Building a superpotential for the Lennard-Jones (12,4) potential in two dimensions, one function at a time

In the continuum in two dimensions, H = −∇² + V(r) (ħ = 1, mass ½), with V(r) = 30(1/(2r¹²) − 3/(2r⁴)). Bound the lowest level E with m = 0 and with |m| = 1 by factorizing H. Errors are relative to the binding energy.

Bounds are rounded outwards (lower ones down, upper ones up). Errors come from the printed numbers, unless stated otherwise.

For m = 0 and any φ(r), let A = d/dr − 1/(2r) + φ. On reduced radial functions H = A†A + L, where L = V + φ′ + φ/r − φ², so E ≥ inf L (Barta), as A†A ≥ 0. If the solution of Au = 0 has a finite norm and energy, it gives the upper bound ⟨L⟩. Maximizing inf L is a convex problem. Of 30 candidate terms, each step adds the one that does best and can be rounded and proved in interval arithmetic, with near ties going to the shorter formula. A few of the others, picked by rank, are compared with it, using unrounded and uncertified optima. The tables give each step's bounds, L at a few radii, and the time to round and prove the lower bound. Errors are measured from the middle of the node count's interval.

1. Alone, r e^(−4r²) leaves an error of 104%. Using 1/r⁶ instead would make it 1.2 times as large, and using 1/r³ instead would make it 1.7 times as large. With φ = −140r e^(−4r²), L = 15/r¹² − 45/r⁴ − 280e^(−4r²) + 1120r²e^(−4r²) − 19600r²e^(−8r²) ≥ −21.3, tightest at r ≈ 0.98.
2. Adding r e^(−0.04r²) removes 83% of the error. That gain would be 99.7% as large with r/(25 + r²), 90% with e^(−0.2r) and 27% with 1/r⁶. With φ = −207r e^(−4r²) + 1.5r e^(−0.04r²), L = 15/r¹² − 45/r⁴ + 3e^(−0.04r²) − 0.12r²e^(−0.04r²) − 2.25r²e^(−0.08r²) − 414e^(−4r²) + 1656r²e^(−4r²) + 621r²e^(−4.04r²) − 42849r²e^(−8r²) ≥ −12.3, tightest at r ≈ 0.90 and 1.3.
3. Adding 1/r⁶ removes 38% of the error. That gain would be 41% as large with 1/r³, 29% with 1/r and 24% with r/√(0.25 + r²). With φ = −104r e^(−4r²) + 1.62r e^(−0.04r²) − 2.15/r⁶, L = 10.3775/r¹² + 10.75/r⁷ − 45/r⁴ + 6.966e^(−0.04r²)/r⁵ + 3.24e^(−0.04r²) − 0.1296r²e^(−0.04r²) − 2.6244r²e^(−0.08r²) − 447.2e^(−4r²)/r⁵ − 208e^(−4r²) + 832r²e^(−4r²) + 336.96r²e^(−4.04r²) − 10816r²e^(−8r²) ≥ −11.6, tightest at r ≈ 0.91 and 1.2.

A validated node count gives −10.44 < E < −10.43.
step | lower | error | upper | error | L(0.8) | L(1) | L(1.2) | L(1.5) | L(2) | time
1 | −21.3 | 104% | u ∉ L² | – | 67.2 | −21.2 | −16.1 | −8.5 | −2.8 | 10 ms
2 | −12.3 | 18% | u ∉ L² | – | 25.9 | −10.0 | −12.0 | −9.9 | −7.2 | 20 ms
3 | −11.6 | 11% | u ∉ L² | – | 9.1 | −11.1 | −11.5 | −9.3 | −7.8 | 50 ms

Refitting without one term multiplies the final unrounded error by 2.5 (r e^(−4r²)), 7.7 (r e^(−0.04r²)) and 1.6 (1/r⁶). At step 3 the dual optimum (uncertified), the lowest-energy distribution that these terms can't rule out, puts probabilities 0.13, 0.73 and 0.14 at r ≈ 0.909, 1.18 and 3.65. Its ⟨r⟩ ≈ 1.49 and ⟨V⟩ ≈ −17.9 compare with the true 1.27 and −17.0.

For |m| = 1, L = V + φ′ + 3φ/r − φ².

1. Alone, r e^(−4r²) leaves an error of 169%. Using r/(25 + r²) instead would make it about the same, and using r/√(4 + r²) instead would make it about the same. With φ = −90r e^(−4r²), L = 15/r¹² − 45/r⁴ − 360e^(−4r²) + 720r²e^(−4r²) − 8100r²e^(−8r²) ≥ −26.2, tightest at r ≈ 0.99.
2. Adding r/(4 + r²) removes 90% of the error. That gain would be 99.8% as large with r/√(1 + r²). With φ = −195r e^(−4r²) + 11r/(4 + r²), L = 15/r¹² − 45/r⁴ + 44/(4 + r²) − 143r²/(4 + r²)² − 780e^(−4r²) + 1560r²e^(−4r²) + 4290r²e^(−4r²)/(4 + r²) − 38025r²e^(−8r²) ≥ −11.42, tightest at r ≈ 0.91 and 1.3.
3. Adding 1/r⁶ removes 68% of the error. That gain would be 60% as large with 1/r³. With φ = −34r e^(−4r²) + 13.5r/(4 + r²) − 3.61/r⁶, L = 1.9679/r¹² + 10.83/r⁷ − 45/r⁴ + 97.47/(r⁵(4 + r²)) + 54/(4 + r²) − 209.25r²/(4 + r²)² − 245.48e^(−4r²)/r⁵ − 136e^(−4r²) + 272r²e^(−4r²) + 918r²e^(−4r²)/(4 + r²) − 1156r²e^(−8r²) ≥ −10.28, tightest at r ≈ 1.2.

A validated node count gives −9.75035 < E < −9.75034.
step | lower | error | upper | error | L(0.8) | L(1) | L(1.2) | L(1.5) | L(2) | time
1 | −26.2 | 169% | u ∉ L² | – | 85.2 | −26.1 | −18.0 | −8.6 | −2.8 | 10 ms
2 | −11.42 | 17% | ∞ | – | 30.84 | −9.67 | −11.23 | −9.44 | −6.25 | 30 ms
3 | −10.28 | 5.4% | −9.7410 | 0.096% | −9.66 | −9.31 | −10.27 | −9.50 | −8.67 | 50 ms

At step 3 the dual optimum (uncertified), the lowest-energy distribution that these terms can't rule out, puts probabilities 0.0224 and 0.9776 at r ≈ 0.805 and 1.21. Its ⟨r⟩ ≈ 1.20 and ⟨V⟩ ≈ −16.9 compare with the true 1.27 and −16.8.